Making a bootstrap see the offset charge of a loop of three Josephson junctions

Superconducting islands 1 and 2 and the ground, 0, are joined by the junctions 1–0, 1–2 (area 0.5, flux phase π) and 2–0. A junction of the default area, 1, has capacitance C and Josephson energy 0.5, in units of e²/2C. H = 4(n − g)ᵀc⁻¹(n − g) + V, where c is the capacitance matrix in units of C, nⱼ = −i ∂/∂φⱼ counts Cooper pairs, with no cut-off, the offset charges are g = (0.1, 0.25), and
  V = −0.5 cos φ₁ − 0.5 cos φ₂ + 0.25 cos(φ₁ − φ₂).
Bound the ground energy E₀.

Bounds, including those on the charging energy, ε and the shift, are rounded outwards (lower ones down, upper ones up). Gaps and percentages come from the printed numbers.

Here c = [1.5, −0.5; −0.5, 1.5], so the charging energy at g = 0 is 3n₁² + 2n₁n₂ + 3n₂². With the offsets it is 3n₁² + 2n₁n₂ + 3n₂² − 1.1n₁ − 1.7n₂ + 0.2675. With uⱼ = exp(iφⱼ), n − g has the same commutators as n, so squares alone can't prove more than the ground energy at g = 0. But charges are integers, which makes each of these products P nonnegative:
  n₁(n₁ − 1), n₂(n₂ − 1), (n₁ + n₂)(n₁ + n₂ − 1), (n₁ − n₂)(n₁ − n₂ + 1)

Subtracting
  0.8n₁(n₁ − 1) + 1.4n₂(n₂ − 1)
leaves the charging energy 2.2n₁² + 2n₁n₂ + 1.6n₂² − 0.3n₁ − 0.3n₂ + 0.2675, which is at least 0.2514 for all real n. Its offset can only raise the energy, so E₀ ≥ 0.2514 + min ε, where ε is the local energy of any exp F under 2.2n₁² + 2n₁n₂ + 1.6n₂² + V. Take
  F = 0.19 cos φ₁ + 0.24 cos φ₂ − 0.08 cos(φ₁ − φ₂)
  ∂₁F = −0.19 sin φ₁ + 0.08 sin(φ₁ − φ₂)
  ∂₂F = −0.24 sin φ₂ − 0.08 sin(φ₁ − φ₂)
  ε = −0.09155 − 0.07048 cos φ₁ − 0.09776 cos φ₂ + 0.03971 cos 2φ₁ + 0.0456 cos(φ₁ + φ₂) + 0.0604 cos(φ₁ − φ₂) + 0.04608 cos 2φ₂ − 0.01824 cos(2φ₁ − φ₂) − 0.01152 cos(φ₁ − 2φ₂) + 0.00576 cos(2φ₁ − 2φ₂)
A sum of squares proves ε ≥ −0.2, so E₀ ≥ 0.0514. On the charge states (−1, 0), (0, −1), (0, 0), (0, 1), (1, 0),
  H = [4.3675, 0.125, −0.25, 0, 0; 0.125, 4.9675, −0.25, 0, 0; −0.25, −0.25, 0.2675, −0.25, −0.25; 0, 0, −0.25, 1.5675, 0.125; 0, 0, −0.25, 0.125, 2.1675],
and the vector (0.06, 0.05, 1, 0.17, 0.11) gives E₀ ≤ 0.1697.

Level L imposes ⟨O†O⟩ ≥ 0 on products of up to L of V's exponentials, or up to L − 1 and one charge, and ⟨O†PO⟩ ≥ 0 on products of up to L − 1. The duals are checked exactly. The gap is the distance to the best upper bound, relative to the shift E₀(g) − E₀(0) ≈ 0.248.

L | free moments | lower bound without P | with P | gap | seconds
1 | 20 | −0.15 | 0.052 | 0.46 | 0.03
2 | 98 | −0.08253 | 0.16453 | 0.0039 | 0.4
3 | 248 | −0.0821660 | 0.1654825 | 1.4×10⁻⁵ | 8

A trial state with all |nⱼ| ≤ 15 gives E₀ ≤ 0.1654860. At g = 0, the last bound without P and a similar trial state put E₀(0) in [−0.0821660, −0.0821647], so the shift lies in [0.2476472, 0.2476520]. At level 2 the heaviest term with P is about 1.3 O†PO, with P = n₂(n₂ − 1) and O ≈ 1 + 0.1u₁ − 0.1u₂⁻¹, rounded to tenths and without any smaller terms.

kept at level 2 (selected cases) | lower bound | part of the full gain
no P | −0.0826 | 0%
only ⟨P⟩ ≥ 0 | 0.1278 | 85.1%
only single islands' P | 0.1644 | 99.96%
only P = n₁(n₁ − 1) | −0.0571 | 10.3%
only P = n₂(n₂ − 1) | 0.0754 | 63.9%
only P = (n₁ + n₂)(n₁ + n₂ − 1) | 0.1440 | 91.7%
everything | 0.1645 | 100%

The last optimum without P has ⟨n⟩ = g, and its least ⟨P⟩ is ⟨(n₁ + n₂)(n₁ + n₂ − 1)⟩ = −0.20, which no integer charge allows.

As the first offset varies, with the products P shifted to follow it:

g₁ | E₀, from level 2 and a trial state
0 | [0.09271, 0.09348]
0.2 | [0.2896, 0.2909]
0.4 | [0.6156, 0.6169]
0.6 | [0.3598, 0.3609]
0.8 | [0.11692, 0.11759]